Replacing the long-range repulsion in cyclooctatetraene by a short-range lower bound

The molecule is C₈H₈, with the SMILES C1=CC=CC=CC=C1. Its eight carbons, numbered in that order, have one π orbital each, and the eight bonds are 1–2–…–8 and 1–8. The Hamiltonian is H = −t Σ hᵢⱼ + U Σ nᵢ↑nᵢ↓ + Σ Vᵢⱼ(nᵢ − 1)(nⱼ − 1), where hᵢⱼ = Σσ (c†ᵢσ cⱼσ + h.c.) hops along a bond. Here t = 2.4 eV and U = 11.26 eV. The geometry is idealized as flat, with bonds of 1.4 Å and regular rings. The last sum has each pair of atoms once. At r Å apart, Vᵢⱼ is Ohno's form U/√(1 + (Ur/14.4)²) rounded to 0.01 eV, which at the shortest distances gives 7.59 eV at 1.40 Å, 4.99 eV at 2.59 Å and 3.98 eV at 3.38 Å.

E₀ is the lowest energy of this finite Pariser–Parr–Pople model with eight π electrons. How much of the repulsion can a short-range model keep, while staying below it as an operator?

Bounds are rounded outwards (lower ones down, upper ones up), and the uniform repulsion W is rounded down. Errors come from the printed numbers.

Up to one-body terms the repulsion is ½Σᵢⱼ Vᵢⱼnᵢnⱼ, with Vᵢᵢ = U. Its rows for inequivalent atoms are:
atom 1: 11.26, 7.59, 4.99, 3.98, 3.72, 3.98, 4.99, 7.59

Put xᵢ = nᵢ − 1, so that Σxᵢ = 0; all eigenvalues below are on such neutral vectors. If V − W is positive semidefinite on them, dropping ½x·(V − W)x can only lower the energy. This is Onsager's argument, and it leaves the repulsion W and a one-body potential. The simpler model's ground state, tried in the full H, also gives an upper bound. A uniform on-site W can be as large as V's least eigenvalue, 1.820 eV, whose charge pattern is (0.35, −0.35, 0.35, −0.35, 0.35, −0.35, 0.35, −0.35). With W = 1.82 eV, the dropped term's mean in H's numerical ground state is spread over V's eigenvectors as follows.

eigenvalue v | ⟨x²⟩ along it | ½(v − 1.82)⟨x²⟩
1.820 | 0.6349 | 0.000
2.435 (2 modes together) | 1.0803 | 0.332
5.000 (2 modes together) | 0.6524 | 1.037
12.645 (2 modes together) | 0.2441 | 1.321

A small semidefinite program then chooses, for each of two ranges, a W that is positive semidefinite on neutral vectors and makes that mean nearly least, and V − W ⪰ 0 is checked exactly after rounding. The table has one entry of each symmetry class where some W isn't 0.

atom or pair | V | W up to one bond | W up to two bonds
1 | 11.26 | 4.99 | 7.22
1–2 | 7.59 | 1.81 | 3.83
1–3 | 4.99 | 0 | 1.12

Each interacting model's energy is certified by Cholesky factorization in every spin sector, in about 2.5 s. The best determinant found, which breaks spin symmetry with |n↑ − n↓| up to 0.47, gives −15.799 eV, which is 0.979 eV above the last row's upper bound. Errors are measured from that bound, as shares of this correlation energy.

W | largest eigenvalue of V − W | dropped term's mean in H's state | Σ⟨nᵢ↑nᵢ↓⟩ in the simpler model | E₀ ≥ | E₀ ≤ | lower bound's error
none (Hartree) | 12.65 | 5.067 | degenerate | −23.177 | – | 654%
uniform on-site | 10.83 | 2.690 | 1.62 | −20.001 | −16.034 | 329%
up to one bond | 5.10 | 0.770 | 1.39 | −17.604 | −16.714 | 84%
up to two bonds | 0.63 | 0.355 | 1.34 | −17.141 | −16.769 | 37%
all of V | 0.00 | 0.000 | 1.31 | −16.779 | −16.778 | –

Cutting V off in the fluctuations x, while keeping the one-body potential, isn't safe. Taking U alone or U and the bonds' Vᵢⱼ as W leaves least eigenvalues of −9.44 and −9.35 eV in V − W, and gives energies of about −9.892 and −23.362 eV, the first of which is above E₀.